Keeping one direction of a positive remainder for a hindered plane rotor

(a) A plane rotor has H = −d²/dθ² + V with V = −(1/4) cos θ + cos 2θ, on 2π-periodic functions and in units of its rotational constant. E₀ is its lowest energy among states odd in θ. Compare V with a solvable potential, then improve that bound by the Cauchy–Schwarz inequality.
(b) As in (a), with V = −cos θ + cos 2θ.
(c) As in (a), with V = −2 cos θ + cos 2θ.

Bounds are rounded outwards (lower ones down, upper ones up). Percentages come from the rounded numbers as printed.

(a) Writing ψ = f(θ) sin θ turns H into −∇² + V on f, where ∇²f = f″ + 2f′ cot θ, with weight sin²θ, and V gains the constant 1. With c = cos θ ∈ [−1, 1] and the constant 1 included, V = 2c² − c/4.

Without V, H₀ has the levels n(n + 2), with φ = 1 at energy e₀ = 0 and a gap Δ = 3 above it. The remainder P = V + 1/96 is nonnegative,
  V + 1/96 = 2c² − c/4 + 1/96 = 2(c − 1/16)² + 1/384 ≥ 0
and dropping it gives E₀ ≥ −1/96.

Keep instead P ≥ |Pφ⟩⟨Pφ|/⟨P⟩ and H₀ ≥ e₀ + Δ(1 − |φ⟩⟨φ|). Their sum exceeds e₀ by at least the lower eigenvalue δ of a 2 × 2 matrix on the span of φ and Pφ, with trace Δ + ⟨P²⟩/⟨P⟩ and determinant Δ⟨P⟩. Averaging over the normalized measure, ⟨cⁿ⁺²⟩/⟨cⁿ⟩ = (n + 1)/(n + 4) and odd moments vanish, so ⟨c²⟩ = 1/4 and ⟨c⁴⟩ = 1/8. Then
  ⟨P⟩ = ⟨2c² − c/4 + 1/96⟩ = 1/2 + 1/96 = 49/96
  ⟨P²⟩ = ⟨4c⁴ − c³ + 5c²/48 − c/192 + 1/9216⟩ = 1/2 + 5/192 + 1/9216 = 4849/9216
  trace = 3 + (4849/9216)/(49/96) = 18961/4704 and determinant = 49/32
so E₀ ≥ −1/96 + δ = −1/96 + 18961/9408 − √((18961/9408)² − 49/32) > 0.4141. From above, φ itself gives E₀ ≤ −1/96 + 49/96 = 1/2 = 0.5.

Take f = 1 − c²/4, so that f′ = (c/2) sin θ. With ⟨c⁶⟩ = 5/64 as well,
  norm = ⟨c⁴/16 − c²/2 + 1⟩ = 1/128 − 1/8 + 1 = 113/128
  kinetic = ⟨−c⁴/4 + c²/4⟩ = −1/32 + 1/16 = 1/32
  potential = ⟨c⁶/8 − c⁵/64 − c⁴ + c³/8 + 2c² − c/4⟩ = 5/512 − 1/8 + 1/2 = 197/512
and E₀ ≤ (1/32 + 197/512)/(113/128) = 213/452 < 0.4713.

So 0.4141 ≤ E₀ ≤ 0.4713, a gap of 3.9% of the height above the bottom of the well (1.47). Numerically (uncertified) E₀ ≈ 0.46671. On the same scale the lower bounds −0.0105 and 0.4141 miss it by 32% and 3.6%, and the upper bounds 0.5000 and 0.4713 by 2.3% and 0.31%. The projection recovers 89% of what dropping P lost.

(b) With c = cos θ ∈ [−1, 1] and the constant 1 included, V = 2c² − c.

Without V, H₀ has the levels n(n + 2), with φ = 1 at energy e₀ = 0 and a gap Δ = 3 above it. The remainder P = V + 1/8 is nonnegative,
  V + 1/8 = 2c² − c + 1/8 = 2(c − 1/4)² ≥ 0
and dropping it gives E₀ ≥ −1/8.

Averaging over the normalized measure, ⟨cⁿ⁺²⟩/⟨cⁿ⟩ = (n + 1)/(n + 4) and odd moments vanish, so ⟨c²⟩ = 1/4 and ⟨c⁴⟩ = 1/8. Then
  ⟨P⟩ = ⟨2c² − c + 1/8⟩ = 1/2 + 1/8 = 5/8
  ⟨P²⟩ = ⟨4c⁴ − 4c³ + 3c²/2 − c/4 + 1/64⟩ = 1/2 + 3/8 + 1/64 = 57/64
  trace = 3 + (57/64)/(5/8) = 177/40 and determinant = 15/8
so E₀ ≥ −1/8 + δ = −1/8 + 177/80 − √((177/80)² − 15/8) > 0.349. From above, φ itself gives E₀ ≤ −1/8 + 5/8 = 1/2 = 0.5.

Take f = 1 + c/4 − c²/4, so that f′ = (c/2 − 1/4) sin θ. With ⟨c⁶⟩ = 5/64 as well,
  norm = ⟨c⁴/16 − c³/8 − 7c²/16 + c/2 + 1⟩ = 1/128 − 7/64 + 1 = 115/128
  kinetic = ⟨−c⁴/4 + c³/4 + 3c²/16 − c/4 + 1/16⟩ = −1/32 + 3/64 + 1/16 = 5/64
  potential = ⟨c⁶/8 − 5c⁵/16 − 3c⁴/4 + 23c³/16 + 3c²/2 − c⟩ = 5/512 − 3/32 + 3/8 = 149/512
and E₀ ≤ (5/64 + 149/512)/(115/128) = 189/460 < 0.411.

So 0.349 ≤ E₀ ≤ 0.411, a gap of 4.1% of the height above the bottom of the well (1.53). Numerically (uncertified) E₀ ≈ 0.4081. On the same scale the lower bounds −0.125 and 0.349 miss it by 35% and 3.9%, and the upper bounds 0.500 and 0.411 by 6.0% and 0.19%. The projection recovers 89% of what dropping P lost.

(c) With c = cos θ ∈ [−1, 1] and the constant 1 included, V = 2c² − 2c.

Without V, H₀ has the levels n(n + 2), with φ = 1 at energy e₀ = 0 and a gap Δ = 3 above it. The remainder P = V + 1/2 is nonnegative,
  V + 1/2 = 2c² − 2c + 1/2 = 2(c − 1/2)² ≥ 0
and dropping it gives E₀ ≥ −1/2.

Averaging over the normalized measure, ⟨cⁿ⁺²⟩/⟨cⁿ⟩ = (n + 1)/(n + 4) and odd moments vanish, so ⟨c²⟩ = 1/4 and ⟨c⁴⟩ = 1/8. Then
  ⟨P⟩ = ⟨2c² − 2c + 1/2⟩ = 1/2 + 1/2 = 1
  ⟨P²⟩ = ⟨4c⁴ − 8c³ + 6c² − 2c + 1/4⟩ = 1/2 + 3/2 + 1/4 = 9/4
  trace = 3 + (9/4) = 21/4 and determinant = 3
so E₀ ≥ −1/2 + δ = −1/2 + 21/8 − √((21/8)² − 3) = 17/8 − √249/8 > 0.152. From above, φ itself gives E₀ ≤ −1/2 + 1 = 1/2 = 0.5.

Take f = 1 + c/3 − c²/3, so that f′ = (2c/3 − 1/3) sin θ. With ⟨c⁶⟩ = 5/64 as well,
  norm = ⟨c⁴/9 − 2c³/9 − 5c²/9 + 2c/3 + 1⟩ = 1/72 − 5/36 + 1 = 7/8
  kinetic = ⟨−4c⁴/9 + 4c³/9 + c²/3 − 4c/9 + 1/9⟩ = −1/18 + 1/12 + 1/9 = 5/36
  potential = ⟨2c⁶/9 − 2c⁵/3 − 2c⁴/3 + 22c³/9 + 2c²/3 − 2c⟩ = 5/288 − 1/12 + 1/6 = 29/288
and E₀ ≤ (5/36 + 29/288)/(7/8) = 23/84 < 0.274.

So 0.152 ≤ E₀ ≤ 0.274, a gap of 7.1% of the height above the bottom of the well (1.73). Numerically (uncertified) E₀ ≈ 0.2269. On the same scale the lower bounds −0.500 and 0.152 miss it by 42% and 4.3%, and the upper bounds 0.500 and 0.274 by 16% and 2.7%. The projection recovers 90% of what dropping P lost.